A Delsarte–Yudin test of the axes through a cyclic code of length 21 and dimension 8 over GF(2) as a ground state of 1/r on ℝP²⁰

N = 256 undirected axes in ℝ²¹ act as classical particles. Two at an angle θ have the distance r = sin θ. The energy E sums 1/r over all 32640 pairs, and E₀ is its minimum. The candidate is the axes through the sequences of length 21 over GF(2) that obey the linear recurrence with characteristic polynomial z⁸ + z⁷ + z⁵ + z² + 1, with each symbol replaced by ±1 and the whole vector normalized.

Bounds are rounded outwards (lower ones down, upper ones up). Unlike other decimals, differences from a bound (also as percentages) use its printed value.

Words that differ in w places have the inner product 1 − (2/21)w. The code is linear, and listing it gives each word's partners as 21 at w = 6, 21 at w = 8, 126 at w = 10, 42 at w = 12, 45 at w = 14. For axes these inner products are squared.

With t = cos²θ, a pair has f(t) = 1/(1 − t)^(1/2). The zonal polynomials of ℝP²⁰ are P₁ = (21t − 1)/20, P₂ = (575t² − 138t + 3)/440, P₃ = (1305t³ − 675t² + 75t − 1)/704, … Decimals are calculated from unrounded values, and then rounded.
t | partners n | f | P₁ | P₂ | P₃
1/441 | 126 | 1.001136 | −1/21 | 1189/194481 | −0.0011838
1/49 | 42 | 1.010363 | −1/35 | 127/132055 | 479/1294139
25/441 | 21 | 1.02961 | 1/105 | −0.0067620 | 0.0018753
1/9 | 45 | 1.06066 | 1/15 | −53/4455 | 1/891
9/49 | 21 | 1.106797 | 1/7 | −177/26411 | −3511/1294139
So E/N = ½ Σ n f = 130.5863. The candidate's structure factors S_k = 1 + Σ n P_k are S₁ = 0, S₂ = 101120/101871, S₃ = 0.89930, so it's a 1-design. Any configuration's S_k are sums of squares, and for h = Σ c_k P_k,
2E/N = 256c₀ − h(1) + Σ n (f − h) + Σ_(k≥1) c_k S_k.
A bound needs h ≤ f and c₁, c₂, … ≥ 0.

In an ideal 2-design, the 255 partners would have Σt = 235/21, Σt² = 95/161. Radau quadrature puts them at 0 and the root of 1081t − 57, that is at 0, 0.0527, with weights 42.77, 212.23. Let h touch f nearby. The divided differences of f at 0, 1/10, 1/10 are
order 0: 1, 1.054093, 1.054093
order 1: 0.5409255, 0.585607
order 2: 0.4468144
Newton's products expand as
t = 1/21 + (20/21) P₁
t(t − 1/10) = 1/690 + (2/15) P₁ + (88/115) P₂
So h = 1.026406 + 0.5747424 P₁ + 0.3419102 P₂. The slack f − h = t(t − 1/10)² f⁽³⁾(ξ)/6 is nonnegative, like every derivative of f. Hence E₀/N ≥ (256c₀ − h(1))/2 ≈ (256 × 1.026406 − 1.94306)/2, and
130.408 ≤ E₀/N ≤ 130.587.

These bounds differ by 0.179, which is 57% of the 0.312 saved over random positions. Of the slack, 0.3% comes from t = 1/441, 0.6% from t = 1/49, 0.2% from t = 25/441, 0.1% from t = 1/9, 3.4% from t = 9/49 and 95.4% from S₂.

Lower degrees give 130.39 (degree 1, contacts at 0.044).